Choosing moments to bound the energy of a nine-site piece of the square lattice in the Hubbard model

The sites, with one orbital each, lie on a square grid:

 1   2   3
 4   5   6   7   8
             9

The 10 nearest-neighbour bonds are 1–2–3, 4–5–6–7–8, 1–4, 2–5, 3–6 and 7–9. The Hamiltonian is H = −t Σ hᵢⱼ + U Σ nᵢ↑nᵢ↓, where hᵢⱼ = Σσ (c†ᵢσ cⱼσ + h.c.) hops along a bond. Here t = 1 and U = 8, so energies are in units of t.

E₀ is the lowest energy of this finite lattice model with six electrons. Which of 11 families of constraints raise a lower bound on it most cheaply?

Bounds are rounded outwards (lower ones down, upper ones up). Unless stated otherwise, gaps and percentages come from the printed numbers.

The one-electron levels are ±2.507, ±1.676, ±0.868, ±0.388 and 0, so six free electrons close a shell below a gap of 0.480, at a total of −10.10. With the interaction, the best determinant found, with Sᶻ = 1, gives E₀ ≤ −5.2437, and a Lanczos vector of spin 0 over 7056 determinants gives E₀ ≤ −6.6369. Their difference, 1.3932, serves as the correlation energy.

A ground state makes the matrix ⟨A†B⟩ positive semidefinite for A, B in any list of operators, and has ⟨A†(Σnᵢ − 6)⟩ = 0, so the least ⟨H⟩ under these conditions is a lower bound. The first list has 1, cᵢσ, nᵢ, nᵢ↑nᵢ↓, cᵢ↑cᵢ↓, the spins Sᵢ and their adjoints. Averaging over spin rotations and the symmetry (8↔9) leaves 218 unknown moments, and the bound is −10.1036, which up to rounding is no better than dropping the interaction. No state has the optimal moments found. They make site 7 empty, single and double with probabilities p₀ = 0.011, p₁ = 0.989 and p₂ = 0.000, for which Cauchy–Schwarz limits √(⟨h₆₇⟩² + ⟨h₇₈⟩² + ⟨h₇₉⟩²) to √(8p₁)(√p₀ + √p₂) = 0.30, yet they have √(0.857² + 1.249² + 1.249²) = 1.96.

At site 2 the equations of motion are
  [c₂↑, H] = −c₁↑ − c₃↑ − c₅↑ + 8n₂↓c₂↑,
  [n₂↓c₂↑, H] = 8n₂↓c₂↑ − (n₂↓c₁↑ − S⁻₂c₁↓ + c†₁↓c₂↑c₂↓) − (n₂↓c₃↑ − S⁻₂c₃↓ + c†₃↓c₂↑c₂↓) − (n₂↓c₅↑ − S⁻₂c₅↓ + c†₅↓c₂↑c₂↓).
They suggest some of these 11 candidates, each taken together with adjoints, spin-rotated images and i ↔ j:
- Hubbard operators: nᵢ↓cᵢ↑ on the 9 sites
- singlet pairs: cᵢ↑cⱼ↓ − cᵢ↓cⱼ↑ on the 10 bonds
- triplet pairs: cᵢ↑cⱼ↑ on the 10 bonds
- spin-dressed electrons: Sᶻᵢcⱼ↑ + S⁻ᵢcⱼ↓ on the 10 bonds
- charge-dressed electrons: nᵢcⱼ↑ on the 10 bonds
- pair-dressed holes: c†ⱼ↓cᵢ↑cᵢ↓ on the 10 bonds
- assisted hops: Σσ (nᵢ,−σ − ½)c†ᵢσ cⱼσ on the 10 bonds
- spin-dressed Hubbard operators: Sᶻᵢ(nⱼ↓ − ½)cⱼ↑ + S⁻ᵢ(nⱼ↑ − ½)cⱼ↓ on the 10 bonds
- distant spin dressings: Sᶻᵢcₖ↑ + S⁻ᵢcₖ↓ on the 11 pairs i, k two bonds apart
- distant charge dressings: nᵢcₖ↑ on the 11 pairs i, k two bonds apart
- three-site density matrices: ρ ⪰ 0 on the 15 connected triples

Each round tries every candidate left. The table gives the share of the remaining gap that it closes, and in brackets the moments that it adds. Of those that close at least 2% and a third of the round's largest share, the best per added moment is kept. A row ends when its family is kept. We stop after six rounds. Figures for sets whose bounds aren't printed use unrounded values.

candidate | round 1 | round 2 | round 3 | round 4 | round 5 | round 6
Hubbard operators | 63% (86)
singlet pairs | 9% (110) | 0% (92) | 0% (92) | 0% (92) | 0.1% (51) | 0.2% (51)
triplet pairs | 0% (37) | 0% (37) | 0% (37) | 0% (37) | 0% (23) | 0% (23)
spin-dressed electrons | 0% (271) | 65% (354)
charge-dressed electrons | 6% (267) | 36% (350) | 13% (539) | 25% (750) | 15% (560) | 23% (751)
pair-dressed holes | 40% (249) | 11% (341) | 6% (530) | 4% (741) | 11% (564) | 15% (737)
assisted hops | 35% (578) | 34% (541) | 4% (541) | 12% (514) | 3% (296) | 1% (296)
spin-dressed Hubbard operators | 0% (325) | 39% (354) | 26% (484)
distant spin dressings | 0% (299) | 23% (366) | 26% (589) | 29% (832) | 38% (724)
distant charge dressings | 0% (290) | 7% (357) | 6% (619) | 15% (818) | 9% (683) | 13% (888)
three-site density matrices | 62% (982) | 46% (926) | 21% (776) | 28% (680)

round | added | moments | largest block | seconds for the kept set | E₀ ≥ | gap/correlation energy
1 | Hubbard operators | 304 | 16 | 0.09 | −7.9329 | 93%
2 | spin-dressed electrons | 658 | 34 | 0.3 | −7.0917 | 33%
3 | spin-dressed Hubbard operators | 1142 | 52 | 0.8 | −6.9753 | 24%
4 | three-site density matrices | 1822 | 52 | 3.1 | −6.8821 | 18%
5 | distant spin dressings | 2546 | 71 | 8.9 | −6.7884 | 11%
6 | charge-dressed electrons | 3297 | 89 | 16 | −6.7535 | 8.4%

The spin-dressed electrons work together with the Hubbard operators: they raise the bound by under 0.001 in round 1, but by 0.8412 in round 2. Once the spin-dressed electrons are in, the gain from three-site density matrices falls from 0.590 to 0.097. Leaving one family out of the final set multiplies its gap by 4.6 (Hubbard operators), 2.6 (spin-dressed electrons), 1.94 (spin-dressed Hubbard operators), 1.44 (three-site density matrices), 1.78 (distant spin dressings) and 1.30 (charge-dressed electrons).

Here are some uncertified moments of the optima found, beside the symmetry-averaged trial state's. Spin correlations are left out where the energy needn't fix them yet.

moment | round 1 | round 2 | round 6 | trial state
⟨n₁⟩ | 0.656 | 0.661 | 0.675 | 0.709
⟨n₂⟩ | 0.654 | 0.612 | 0.591 | 0.553
⟨n₃⟩ | 0.661 | 0.683 | 0.703 | 0.718
⟨n₄⟩ | 0.661 | 0.653 | 0.678 | 0.710
⟨n₅⟩ | 0.647 | 0.611 | 0.590 | 0.554
⟨n₆⟩ | 0.667 | 0.659 | 0.684 | 0.708
⟨n₇⟩ | 0.653 | 0.648 | 0.646 | 0.640
⟨n₁↑n₁↓⟩ | 0.005 | 0.009 | 0.013 | 0.016
⟨n₂↑n₂↓⟩ | 0.010 | 0.013 | 0.016 | 0.015
⟨n₃↑n₃↓⟩ | 0.005 | 0.009 | 0.013 | 0.015
⟨n₄↑n₄↓⟩ | 0.005 | 0.010 | 0.013 | 0.016
⟨n₅↑n₅↓⟩ | 0.010 | 0.012 | 0.015 | 0.014
⟨n₆↑n₆↓⟩ | 0.008 | 0.015 | 0.020 | 0.022
⟨n₇↑n₇↓⟩ | 0.002 | 0.026 | 0.028 | 0.028
⟨h₁₂⟩ | 0.921 | 0.743 | 0.725 | 0.677
⟨h₁₄⟩ | 0.879 | 0.892 | 0.861 | 0.903
⟨h₂₃⟩ | 0.958 | 0.748 | 0.725 | 0.659
⟨h₂₅⟩ | 0.445 | 0.754 | 0.762 | 0.853
⟨h₃₆⟩ | 0.808 | 0.832 | 0.824 | 0.878
⟨h₄₅⟩ | 0.945 | 0.767 | 0.733 | 0.680
⟨h₅₆⟩ | 0.873 | 0.684 | 0.675 | 0.626
⟨S₁·S₂⟩ | – | −0.076 | −0.062 | −0.032
⟨S₁·S₄⟩ | – | −0.190 | −0.213 | −0.325
⟨S₂·S₃⟩ | – | −0.079 | −0.070 | −0.034
⟨S₂·S₅⟩ | – | −0.121 | −0.115 | −0.147
⟨S₃·S₆⟩ | – | −0.174 | −0.216 | −0.305
⟨S₄·S₅⟩ | – | −0.074 | −0.064 | −0.034

With the multipliers checked in interval arithmetic, the families kept give −6.7535 ≤ E₀ ≤ −6.6369. For other values of U, here is the bracket with the first list and Hubbard operators, and the share of it that one more family closes.

U | −8 | −2 | 1 | 2 | 4 | 16
E₀ ≤ | −26.795 | −12.856 | −9.158 | −8.446 | −7.516 | −6.032
E₀ ≥ | −27.500 | −13.240 | −9.307 | −8.840 | −8.308 | −7.660
singlet pairs | 0% | 0% | 0% | 0% | 0% | 0%
triplet pairs | 0% | 0% | 0% | 0% | 0% | 0%
spin-dressed electrons | 18% | 26% | 58% | 60% | 62% | 63%
charge-dressed electrons | 34% | 30% | 28% | 25% | 27% | 39%
pair-dressed holes | 13% | 10% | 15% | 10% | 10% | 5%
assisted hops | 1% | 0% | 0% | 2% | 12% | 50%
spin-dressed Hubbard operators | 7% | 7% | 15% | 17% | 24% | 47%
distant spin dressings | 7% | 26% | 47% | 41% | 31% | 13%
distant charge dressings | 15% | 24% | 19% | 13% | 10% | 4%
three-site density matrices | 21% | 17% | 28% | 31% | 37% | 49%